Mean inverse distances in the exact ground state of masses 3/2, 1 and ∞ and charges −1, −1 and 6

In the 3D continuum (ħ = 1), three particles with masses 3/2, 1 and ∞ and charges −1, −1 and 6 have
H = p₁²/3 + p₂²/2 + 1/r₁₂ − 6/r₁₃ − 6/r₂₃.
E is the bottom of the spectrum, with particle 3 fixed. Bound ⟨1/r₁₂⟩ and ⟨1/r₂₃⟩ in the ground state.

Final and intermediate bounds are rounded outwards (lower ones down, upper ones up), with their coefficients rounded in the safe direction. Percentages come from the printed numbers.

1. A trial state. Any state's mean energy bounds E from above. Put r₁₂ = x + y, r₁₃ = x + z, r₂₃ = y + z, with volume r₁₂r₁₃r₂₃ dx dy dz. For the weight exp(−αx − βy − γz), let Π = αβγ. In units of 1/Π³, the overlap (the integral of 1) is 2(α + β + γ)(αβ + αγ + βγ) − 4Π, and the integral of 1/r₁₂ is 2α²β² + (α + β + γ)Π. By parts, ψ = e^(−F) has ⟨p²⟩ = ⟨∇²F⟩/2. Take ψ = exp(r₁₂/2 − 15r₁₃/2 − 5r₂₃).
ψ² has (α, β, γ) = (14, 9, 25), Π = 3150 and overlap 2·48·701 − 4·3150 = 54696. 1/r₁₂ gives 2·126² + 151200 = 182952, 1/r₁₃ gives 2·350² + 151200 = 396200 and 1/r₂₃ gives 2·225² + 151200 = 252450.
Then p₁² gives −(1/2)·182952 + (15/2)·396200 = 2880024 and p₂² gives −(1/2)·182952 + 5·252450 = 1170774. The kinetic energy is (1/3)·2880024 + (1/2)·1170774 = 1545395 and the net attraction is −182952 + 6·396200 + 6·252450 = 3708948.
Multiplying the exponents by λ gives ⟨H⟩ ≤ 28.2543λ² − 67.8102λ. At λ ≈ 1.200, E ≤ −67.8102²/(4·28.2543) ≤ −40.686. That's below the threshold −27, so a ground state exists.

2. Bazley's bound. Without 1/r₁₂ the ground state is exp(−9r₁₃ − 6r₂₃), at −27 − 18 = −45, and the next level is 27/2 higher. The bare ground state has ⟨r₁₂⟩ = 3/18 + 3/12 − (3·9² + 7·9·6 + 3·6²)/(2·15³) ≤ 0.3087, so by Cauchy–Schwarz 1/r₁₂ is at least 1/0.3087 times its projector. That lifts this one state and leaves the next level where it is.
E ≥ −45 + min(1/0.3087, 27/2) ≥ −41.761.

3. Varying the repulsion. The ground state is a trial state for H + s/r₁₂, so a lower bound L on that gives s⟨1/r₁₂⟩ ≥ L + 40.686.
s = −1: L = −45, so ⟨1/r₁₂⟩ ≤ 4.32.
s = −0.5: L = −45 + min((1/2)/0.3087, 27/2) ≥ −43.381, so ⟨1/r₁₂⟩ ≤ 5.39.
s = 1.5: L = −45 + min(2.5/0.3087, 27/2) ≥ −36.902, so ⟨1/r₁₂⟩ ≥ 2.52.
s = 3.1: L = −45 + min(4.1/0.3087, 27/2) ≥ −31.719, so ⟨1/r₁₂⟩ ≥ 2.89.
s = 5.1: L = −45 + min(6.1/0.3087, 27/2) = −31.5, so ⟨1/r₁₂⟩ ≥ 1.80.

4. Varying particle 2's attraction. The same works for H + s/r₂₃. For 1s exponents a and b, ⟨r₁₂⟩ = 3/(2a) + 3/(2b) − (3a² + 7ab + 3b²)/(2(a + b)³).
s = −3: the exponent becomes 9 and ⟨r₁₂⟩ ≤ 0.2431; L = −27 − 9²/2 + min(1/0.2431, 20.25) ≥ −63.387, so ⟨1/r₂₃⟩ ≤ 7.57.
s = −1: the exponent becomes 7 and ⟨r₁₂⟩ ≤ 0.2796; L = −27 − 7²/2 + min(1/0.2796, 18.375) ≥ −47.924, so ⟨1/r₂₃⟩ ≤ 7.24.
s = 1: the exponent becomes 5 and ⟨r₁₂⟩ ≤ 0.3514; L = −27 − 5²/2 + min(1/0.3514, 9.375) ≥ −36.655, so ⟨1/r₂₃⟩ ≥ 4.03.
s = 3: the exponent becomes 3 and ⟨r₁₂⟩ ≤ 0.5339; L = −27 − 3²/2 + min(1/0.5339, 3.375) ≥ −29.627, so ⟨1/r₂₃⟩ ≥ 3.68.

5. The virial theorem. The kinetic energy is T = −E ≥ 40.686, and dilating the bare bound −45 limits the attraction to 2√(45T). The repulsion is the attraction less 2T, and that limit falls for T > 45/4, so ⟨1/r₁₂⟩ ≤ 2(√(45·40.686) − 40.686) ≤ 4.21.

Result: 2.89 ≤ ⟨1/r₁₂⟩ ≤ 4.21 and 4.03 ≤ ⟨1/r₂₃⟩ ≤ 7.24. The trial state has 4.01 and 5.54, and the widths are 32.9% and 57.9% of those, against 2.6% for the energy. A large basis gives 4.06 and 5.51 (uncertified).

Second case. Three particles with masses 3/2, 1 and ∞ and charges −3/4, −1 and 6 have
H = p₁²/3 + p₂²/2 + 3/(4r₁₂) − 9/(2r₁₃) − 6/r₂₃.

1. A trial state. Take ψ = exp(r₁₂/2 − 15r₁₃/2 − 7r₂₃).
ψ² has (α, β, γ) = (14, 13, 29), Π = 5278 and overlap 2·56·965 − 4·5278 = 86968. 1/r₁₂ gives 2·182² + 295568 = 361816, 1/r₁₃ gives 2·406² + 295568 = 625240 and 1/r₂₃ gives 2·377² + 295568 = 579826.
Then p₁² gives −(1/2)·361816 + (15/2)·625240 = 4508392 and p₂² gives −(1/2)·361816 + 7·579826 = 3877874. The kinetic energy is (1/3)·4508392 + (1/2)·3877874 = 10325203/3 and the net attraction is −(3/4)·361816 + (9/2)·625240 + 6·579826 = 6021174.
Multiplying the exponents by λ gives ⟨H⟩ ≤ 39.5748λ² − 69.2343λ. At λ ≈ 0.8747, E ≤ −69.2343²/(4·39.5748) ≤ −30.280. That's below the threshold −18, so a ground state exists.

2. Bazley's bound. Without 3/(4r₁₂) the ground state is exp(−27r₁₃/4 − 6r₂₃), at −243/16 − 18 = −531/16, and the next level is 729/64 higher. The bare ground state has ⟨r₁₂⟩ = 3/(27/2) + 3/12 − (3·(27/4)² + 7·(27/4)·6 + 3·6²)/(2·(51/4)³) ≤ 0.3449, so by Cauchy–Schwarz 3/(4r₁₂) is at least (3/4)/0.3449 times its projector.
E ≥ −531/16 + min((3/4)/0.3449, 729/64) ≥ −31.013.

3. Varying the repulsion. The ground state is a trial state for H + s/r₁₂, so a lower bound L on that gives s⟨1/r₁₂⟩ ≥ L + 30.280.
s = −0.75: L = −531/16 ≥ −33.188, so ⟨1/r₁₂⟩ ≤ 3.88.
s = −0.375: L = −531/16 + min((3/8)/0.3449, 729/64) ≥ −32.101, so ⟨1/r₁₂⟩ ≤ 4.86.
s = 1.55: L = −531/16 + min(2.3/0.3449, 729/64) ≥ −26.519, so ⟨1/r₁₂⟩ ≥ 2.42.
s = 3.15: L = −531/16 + min(3.9/0.3449, 729/64) ≥ −21.880, so ⟨1/r₁₂⟩ ≥ 2.66.
s = 5.05: L = −531/16 + min(5.8/0.3449, 729/64) ≥ −21.797, so ⟨1/r₁₂⟩ ≥ 1.67.

4. Varying particle 2's attraction. The same works for H + s/r₂₃.
s = −2: the exponent becomes 8 and ⟨r₁₂⟩ ≤ 0.2997; L = −243/16 − 8²/2 + min((3/4)/0.2997, 11.390625) ≥ −44.685, so ⟨1/r₂₃⟩ ≤ 7.21.
s = −1: the exponent becomes 7 and ⟨r₁₂⟩ ≤ 0.3184; L = −243/16 − 7²/2 + min((3/4)/0.3184, 11.390625) ≥ −37.332, so ⟨1/r₂₃⟩ ≤ 7.06.
s = 1: the exponent becomes 5 and ⟨r₁₂⟩ ≤ 0.3842; L = −243/16 − 5²/2 + min((3/4)/0.3842, 9.375) ≥ −25.736, so ⟨1/r₂₃⟩ ≥ 4.54.
s = 2: the exponent becomes 4 and ⟨r₁₂⟩ ≤ 0.4469; L = −243/16 − 4²/2 + min((3/4)/0.4469, 6) ≥ −21.510, so ⟨1/r₂₃⟩ ≥ 4.38.

5. The virial theorem. The kinetic energy is T = −E ≥ 30.280, and dilating the bare bound −531/16 limits the attraction to 2√((531/16)T). The repulsion is the attraction less 2T, and that limit falls for T > 531/64, so ⟨1/r₁₂⟩ ≤ 2(√((531/16)·30.280) − 30.280)/(3/4) ≤ 3.79.

Result: 2.66 ≤ ⟨1/r₁₂⟩ ≤ 3.79 and 4.54 ≤ ⟨1/r₂₃⟩ ≤ 7.06. The trial state has 3.64 and 5.83, and the widths are 31.0% and 43.2% of those, against 2.4% for the energy. A large basis gives 3.68 and 5.73 (uncertified).